Bounds without integrals for a well between two plateaus

(a) A particle on the line has H = −d²/dx² + V with V = tanh⁴x + (1/4) tanh³x + 4 tanh²x (ħ²/2m = 1). E₀ is its lowest energy. Enclose E₀ between the extremes of local energies.
(b) As in (a), with V = tanh⁴x + (1/4) tanh³x + 12 tanh²x.
(c) As in (a), with V = tanh⁴x + (1/4) tanh³x + 36 tanh²x.

Bounds are rounded outwards (lower ones down, upper ones up). Gaps and percentages come from the rounded numbers as printed.

(a) Put t = tanh x ∈ (−1, 1), so that t′ = 1 − t² and V = t⁴ + t³/4 + 4t², which tends to 19/4 on the left and 21/4 on the right.

The positive function φ = exp(−∫W dx) has the local energy U = Hφ/φ = V + W′ − W². Barta's inequality gives E₀ ≥ inf U. If φ has finite energy, its energy is an average of U, so E₀ ≤ sup U too.

With W = at, U = t⁴ + t³/4 + (−a² − a + 4)t² + a, and inf U is largest near a = 1.63. For W = 5t/3,
  W′ = 5/3 − 5t²/3 and W² = 25t²/9
  U = t⁴ + t³/4 − 4t²/9 + 5/3
  U − 63/40 = t⁴ + t³/4 − 4t²/9 + 11/120 = (t² + t/8 − 1/4)² + (23/576)(t + 18/23)² + 13/2760 ≥ 0
so E₀ ≥ 63/40 = 1.575.

The same form can make sup U small instead. For W = 15t/8,
  W′ = 15/8 − 15t²/8 and W² = 225t²/64
  U = t⁴ + t³/4 − 89t²/64 + 15/8
  15/8 − U = −t⁴ − t³/4 + 89t²/64 = t²(1 − t)(t + 5/4) + 9t²/64 ≥ 0
so E₀ ≤ 15/8 = 1.875. Here W runs from −15/8 to 15/8, so φ decays at both ends.

With W = bt³ + at, U = −b²t⁶ + (−2ab − 3b + 1)t⁴ + t³/4 + (−a² − a + 3b + 4)t² + a, and inf U is largest near a = 1.63 and b = 0.128. For W = t³/8 + 49t/30,
  W′ = −3t⁴/8 − 151t²/120 + 49/30 and W² = t⁶/64 + 49t⁴/120 + 2401t²/900
  U = −t⁶/64 + 13t⁴/60 + t³/4 + 133t²/1800 + 49/30
  U − 2377/1458 = (t + 2/3)²[(11/720)(t − 2/3)² + t²(t + 1)(7/192 − t/64) + 83t²/576] + 13t²/1800 ≥ 0
so E₀ ≥ 2377/1458 > 1.630.

The same form can make sup U small instead. For W = 9t³/50 + 171t/100,
  W′ = −27t⁴/50 − 117t²/100 + 171/100 and W² = 81t⁶/2500 + 1539t⁴/2500 + 29241t²/10000
  U = −81t⁶/2500 − 389t⁴/2500 + t³/4 − 941t²/10000 + 171/100
  171/100 − U = t²(t − 2/3)²[(81/2500)(t + 2/3)² + 461/2500] + t²(517/90000 − 31t/7500) ≥ 0
so E₀ ≤ 171/100 = 1.71. Here W runs from −189/100 to 189/100, so φ decays at both ends.

So 1.630 ≤ E₀ ≤ 1.710, a gap of 4.8% of the zero-point energy. Numerically (uncertified) E₀ ≈ 1.6703. On the same scale the lower bounds 1.575 and 1.630 miss it by 5.7% and 2.4%, and the upper bounds 1.875 and 1.710 by 12% and 2.4%.

(b) Put t = tanh x ∈ (−1, 1), so that t′ = 1 − t² and V = t⁴ + t³/4 + 12t², which tends to 51/4 on the left and 53/4 on the right.

With W = at, U = t⁴ + t³/4 + (−a² − a + 12)t² + a, and inf U is largest near a = 3.02. For W = 3t,
  W′ = 3 − 3t² and W² = 9t²
  U = t⁴ + t³/4 + 3
  U − 1535/512 = t⁴ + t³/4 + 1/512 = (t + 1/4)²[(t − 1/8)² + 1/64] + t²/32 ≥ 0
so E₀ ≥ 1535/512 > 2.998.

The same form can make sup U small instead. For W = 51t/16,
  W′ = 51/16 − 51t²/16 and W² = 2601t²/256
  U = t⁴ + t³/4 − 345t²/256 + 51/16
  51/16 − U = −t⁴ − t³/4 + 345t²/256 = t²(1 − t)(t + 5/4) + 25t²/256 ≥ 0
so E₀ ≤ 51/16 < 3.188. Here W runs from −51/16 to 51/16, so φ decays at both ends.

With W = bt³ + at, U = −b²t⁶ + (−2ab − 3b + 1)t⁴ + t³/4 + (−a² − a + 3b + 12)t² + a, and inf U is largest near a = 3.03 and b = 0.0859. For W = 7t³/80 + 121t/40,
  W′ = −21t⁴/80 − 221t²/80 + 121/40 and W² = 49t⁶/6400 + 847t⁴/1600 + 14641t²/1600
  U = −49t⁶/6400 + 333t⁴/1600 + t³/4 + 139t²/1600 + 121/40
  U − 121/40 = (25/139)t²(t + 139/200)² + (49/6400)t⁴(t + 1)(1 − t) + 18337t⁴/889600 ≥ 0
so E₀ ≥ 121/40 = 3.025.

The same form can make sup U small instead. For W = 2t³/15 + 46t/15,
  W′ = −2t⁴/5 − 8t²/3 + 46/15 and W² = 4t⁶/225 + 184t⁴/225 + 2116t²/225
  U = −4t⁶/225 − 49t⁴/225 + t³/4 − 16t²/225 + 46/15
  46/15 − U = 4t⁶/225 + 49t⁴/225 − t³/4 + 16t²/225 = t²(t − 1/2)²[(4/225)(t + 1/2)² + 29/200] + (49/600)t²(t − 9/14)² ≥ 0
so E₀ ≤ 46/15 < 3.067. Here W runs from −16/5 to 16/5, so φ decays at both ends.

So 3.025 ≤ E₀ ≤ 3.067, a gap of 1.4% of the zero-point energy. Numerically (uncertified) E₀ ≈ 3.0463. On the same scale the lower bounds 2.998 and 3.025 miss it by 1.6% and 0.70%, and the upper bounds 3.188 and 3.067 by 4.7% and 0.68%.

(c) Put t = tanh x ∈ (−1, 1), so that t′ = 1 − t² and V = t⁴ + t³/4 + 36t², which tends to 147/4 on the left and 149/4 on the right.

With W = at, U = t⁴ + t³/4 + (−a² − a + 36)t² + a, and inf U is largest near a = 5.53. For W = 83t/15,
  W′ = 83/15 − 83t²/15 and W² = 6889t²/225
  U = t⁴ + t³/4 − 34t²/225 + 83/15
  U − 10342/1875 = t⁴ + t³/4 − 34t²/225 + 11/625 = (t + 2/5)²[(t − 11/40)² + 11/320] + 17t²/900 ≥ 0
so E₀ ≥ 10342/1875 > 5.515.

The same form can make sup U small instead. For W = 45t/8,
  W′ = 45/8 − 45t²/8 and W² = 2025t²/64
  U = t⁴ + t³/4 − 81t²/64 + 45/8
  45/8 − U = −t⁴ − t³/4 + 81t²/64 = t²(1 − t)(t + 5/4) + t²/64 ≥ 0
so E₀ ≤ 45/8 = 5.625. Here W runs from −45/8 to 45/8, so φ decays at both ends.

So 5.515 ≤ E₀ ≤ 5.625, a gap of 2.0% of the zero-point energy. Numerically (uncertified) E₀ ≈ 5.5384. On the same scale the lower bound misses it by 0.42%, and the upper by 1.6%.